Beyond T2 with three-electron density matrices: germane (GeH₄) with Ge–H at 2.2 Å, (8e, 8o)

The model geometry is Td, with these bond lengths in Å: each Ge–H 1.53. From there Ge–H1, Ge–H2, Ge–H3 and Ge–H4 are set to 2.2 Å, the pieces moving rigidly. H is the Coulomb Hamiltonian of 8 electrons in the 8 natural orbitals of a ¹A₁ CASSCF/cc-pVDZ solution, with 14 inner orbitals (7 a₁, 1 a₂, 3 b₁, 3 b₂) kept full. This finite model is defined by its integrals in double precision, and its lower bounds say nothing about the continuum.

Orbitals (C2v labels; main atomic weights):
1 (a₁): σ(Ge–H); Ge 4s 76%, H 1s 24%
2 (a₁): σ(Ge–H); H 1s 61%, Ge 4p 38%
3 (b₁): σ(Ge–H1, Ge–H2); H1/H2 1s 62%, Ge 4p 37%
4 (b₂): σ(Ge–H3, Ge–H4); H3/H4 1s 62%, Ge 4p 37%
5 (a₁): σ*(Ge–H); H 1s 76%, Ge 4s 24%
6 (a₁): σ*(Ge–H); Ge 4p 60%, H 1s 38%
7 (b₁): σ*(Ge–H1, Ge–H2); Ge 4p 60%, H1/H2 1s 38%
8 (b₂): σ*(Ge–H3, Ge–H4); Ge 4p 60%, H3/H4 1s 38%

The determinant Φ with occupations |22220000⟩ lies at −2077.3650 hartree. E is H's lowest singlet eigenvalue, in millihartree (mEh) from there, and −E will be called the correlation energy. How much of the gap that the two-electron conditions leave do the four three-electron conditions close, and which of them matter?

Energy bounds are rounded outwards (lower ones down, upper ones up). The gaps and percentages that follow come from the printed numbers, except the last sentence's shares, which are rounded to add up to 100%.

⟨H⟩ is linear in the one- and two-electron density matrices (the moments), so its minimum under conditions that every state obeys is a lower bound, here certified in interval arithmetic. The minimizing moments are called the optimum. With annihilators a, occupations n = a†a and their total N, ⟨B†B⟩ ≥ 0 for any linear combination B of monomials aa (D), a†a† (Q) or a†a (G). For aaa (T1) or a†aa (T2), the three-electron terms cancel in ⟨B†B + BB†⟩ ≥ 0. The moments are spin-invariant, and obey the sum rules ⟨X(N − 8)⟩ = ⟨XS_z⟩ = 0 for X = 1 or a†a.

Full CI (492 ¹A₁ functions) gives a state Ψ with the leading weights |22220000⟩ 0.781, |21121010⟩ 0.023, |21211001⟩ 0.023, |22202000⟩ 0.018, |22022000⟩ 0.018, |20222000⟩ 0.018. Ψ proves E ≤ −138.9854 and is numerically exact, so a lower bound's gap to that is its own slack. With two-electron moments alone:
conditions | E ≥ | gap | gap over −E | seconds
DQG | −160.3 | 21.3146 | 15% | 0.4
DQG+T1 | −144.66 | 5.6746 | 4.1% | 0.8
DQG+T1+T2 | −139.710 | 0.7246 | 0.52% | 3.9

T1 and T2 each ask only that a sum of two squares be positive. With three-electron moments as further unknowns, each square can be held positive alone: ⟨B†B⟩ ≥ 0 for B of type aaa (D3) and a†a†a† (Q3), which add up to T1, and a†aa (E3) and a†a†a (F3), which add up to T2. The sum rules, now also with X = a†a†aa, tie the 56 electron triples to the 28 pairs. The unknowns grow from 352 to 4,488, and the new conditions are matrices of these sizes, by spatial symmetry.
operators | a₁ | a₂ | b₁ | b₂
D3, Q3, spin 1/2 | 52 | 32 | 42 | 42
D3, Q3, spin 3/2 | 12 | 16 | 14 | 14
E3, F3, spin 1/2 | 160 | 96 | 128 | 128
E3, F3, spin 3/2 | 64 | 48 | 56 | 56

Each line below adds some of them to DQG+T1+T2. An eigenvalue is the least value of a condition's mean square over B with coefficients of norm 1, and the last column has those below −10⁻⁵ of the conditions left out, at the optimum found. That optimum is uncertified. Its three-electron moments do not enter ⟨H⟩ and need not be unique, so one violated inequality can sometimes be mended at no cost, even where the whole condition cannot.
added | E ≥ | gap over −E | share of the DQG+T1+T2 gap closed | seconds | eigenvalues
D3 and Q3 | −139.691 | 0.51% | 2.6% | 96 | E3 −0.0076, F3 −0.0059
E3 | −139.378 | 0.28% | 46% | 110 | D3 −0.00006, Q3 −0.0011, F3 −0.0021
F3 | −139.367 | 0.27% | 47% | 105 | D3 −0.0024, Q3 −0.00005, E3 −0.0040
E3 and F3 | −139.0898 | 0.075% | 86% | 129 | D3 −0.00005, Q3 −0.00003
all four | −139.0793 | 0.068% | 87% | 133 | –

With D3 and Q3, the optimum violates E3, for example on orbitals 2 [σ(Ge–H)], 3 [σ(Ge–H1, Ge–H2)], 5, 6 [σ*(Ge–H)] and 7 [σ*(Ge–H1, Ge–H2)]. Take B₁ = a†₇↓a₇↑a₃↑, B₂ = a†₂↓a₇↑a₂↑, B₃ = a†₂↓a₇↑a₅↑ and B₄ = a†₂↓a₇↑a₆↑.
rounded mean of | Ψ | optimum
B₁†B₁ = n₃↑n₇↑(1−n₇↓) = n₃↑n₇↑ − n₃↑n₇↑n₇↓ | 0.01082 | 0.01093
B₂†B₂ = n₂↑(1−n₂↓)n₇↑ | 0.01030 | 0.01012
B₃†B₃ = (1−n₂↓)n₅↑n₇↑ | 0.00253 | 0.00239
B₄†B₄ = (1−n₂↓)n₆↑n₇↑ | 0.00090 | 0.00093
B₁†B₂ = n₇↑a†₂↓a†₃↑a₇↓a₂↑ | 0.00111 | 0.00112
B₁†B₃ = n₇↑a†₂↓a†₃↑a₇↓a₅↑ | 0.00370 | 0.00359
B₁†B₄ = n₇↑a†₂↓a†₃↑a₇↓a₆↑ | 0.00208 | 0.00220
B₂†B₃ = (1−n₂↓)n₇↑a†₂↑a₅↑ | 0.00181 | 0.00265
B₂†B₄ = (1−n₂↓)n₇↑a†₂↑a₆↑ | 0.00047 | 0.00061
B₃†B₄ = (1−n₂↓)n₇↑a†₅↑a₆↑ | 0.00024 | −0.00012
For B = 2B₁ + B₂ − 3B₃ − 4B₄, the last column gives ⟨B†B⟩ = 4×0.01093 + 0.01012 + 9×0.00239 + 16×0.00093 + 4×0.00112 − 12×0.00359 − 16×0.00220 − 6×0.00265 − 8×0.00061 − 24×0.00012 = −0.00723, against 0.00865 in Ψ. T2 lets this pass, because the optimum's ⟨BB†⟩ is about 20, which makes up for it. Imposing this 4×4 block alone gains next to nothing.

With E3, the optimum violates F3, for example on orbitals 1, 2 [σ(Ge–H)], 3 [σ(Ge–H1, Ge–H2)] and 4 [σ(Ge–H3, Ge–H4)]. Take B₁ = a†₂↑a†₄↑a₄↓, B₂ = a†₂↑a†₃↑a₃↓ and B₃ = a†₁↑a†₂↑a₂↓.
rounded mean of | Ψ | optimum
B₁†B₁ = (1−n₂↑)(1−n₄↑)n₄↓ = n₄↓ − n₂↑n₄↓ − n₄↑n₄↓ + n₂↑n₄↑n₄↓ | 0.00109 | 0.00086
B₂†B₂ = (1−n₂↑)(1−n₃↑)n₃↓ | 0.00109 | 0.00086
B₃†B₃ = (1−n₁↑)(1−n₂↑)n₂↓ | 0.00097 | 0.00051
B₁†B₂ = (1−n₂↑)a†₃↑a†₄↓a₄↑a₃↓ | −0.00024 | −0.00001
B₁†B₃ = −(1−n₂↑)a†₁↑a†₄↓a₄↑a₂↓ | 0.00045 | 0.00064
B₂†B₃ = −(1−n₂↑)a†₁↑a†₃↓a₃↑a₂↓ | −0.00045 | −0.00064
For B = B₁ − B₂ − 2B₃, the last column gives ⟨B†B⟩ = 0.00086 + 0.00086 + 4×0.00051 + 2×0.00001 − 4×0.00064 − 4×0.00064 = −0.00134, against 0.00294 in Ψ. T2 lets this pass, because the optimum's ⟨BB†⟩ is about 0.094, which makes up for it. Imposing this 3×3 block alone gains next to nothing.

With F3, the optimum violates E3, for example on orbitals 6 [σ*(Ge–H)], 7 [σ*(Ge–H1, Ge–H2)] and 8 [σ*(Ge–H3, Ge–H4)]. Take B₁ = a†₇↓a₈↑a₆↑ and B₂ = a†₈↓a₇↑a₆↑.
rounded mean of | Ψ | optimum
B₁†B₁ = n₆↑(1−n₇↓)n₈↑ = n₆↑n₈↑ − n₆↑n₇↓n₈↑ | 0.0013 | 0.0006
B₂†B₂ = n₆↑n₇↑(1−n₈↓) | 0.0013 | 0.0006
B₁†B₂ = −n₆↑a†₈↑a†₈↓a₇↓a₇↑ | 0.0000 | 0.0012
In the last column the cross term's size exceeds the Cauchy–Schwarz limit √(0.0006×0.0006) = 0.0006. For B = B₁ − B₂, ⟨B†B⟩ = 0.0006 + 0.0006 − 2×0.0012 = −0.0012, against 0.0026 in Ψ. T2 lets this pass, because the optimum's ⟨BB†⟩ is about 0.069, which makes up for it. Imposing this 2×2 block alone gains next to nothing.

The optima can be compared with Ψ. In this selection, n with no arrow counts both spins, and S is an orbital's spin.
rounded mean of | Ψ | all four | DQG+T1+T2 | DQG
n₁ | 1.956 | 1.956 | 1.955 | 1.922
n₂, n₃, n₄ | 1.857 | 1.857 | 1.856 | 1.850
n₅ | 0.228 | 0.229 | 0.231 | 0.244
n₆, n₇, n₈ | 0.081 | 0.081 | 0.083 | 0.095
a†₅↑a†₅↓a₂↓a₂↑ | −0.126 | −0.126 | −0.126 | −0.145
a†₇↑a†₇↓a₃↓a₃↑ | −0.099 | −0.100 | −0.101 | −0.122
a†₆↑a†₆↓a₂↓a₂↑ | −0.057 | −0.058 | −0.060 | −0.110
S₂·S₃ | −0.026 | −0.026 | −0.027 | −0.026
S₅·S₆ | −0.024 | −0.024 | −0.025 | −0.026

So −139.0793 ≤ E ≤ −138.9854. The three-electron conditions divide the gap by about 0.7246/0.0939 = 7.7, for 34 times the run time. What is left is the sum of the certificate's squares in Ψ. In the one found, before rounding, E3 holds 47%, F3 holds 46%, D3 holds 4% and Q3 holds 3%.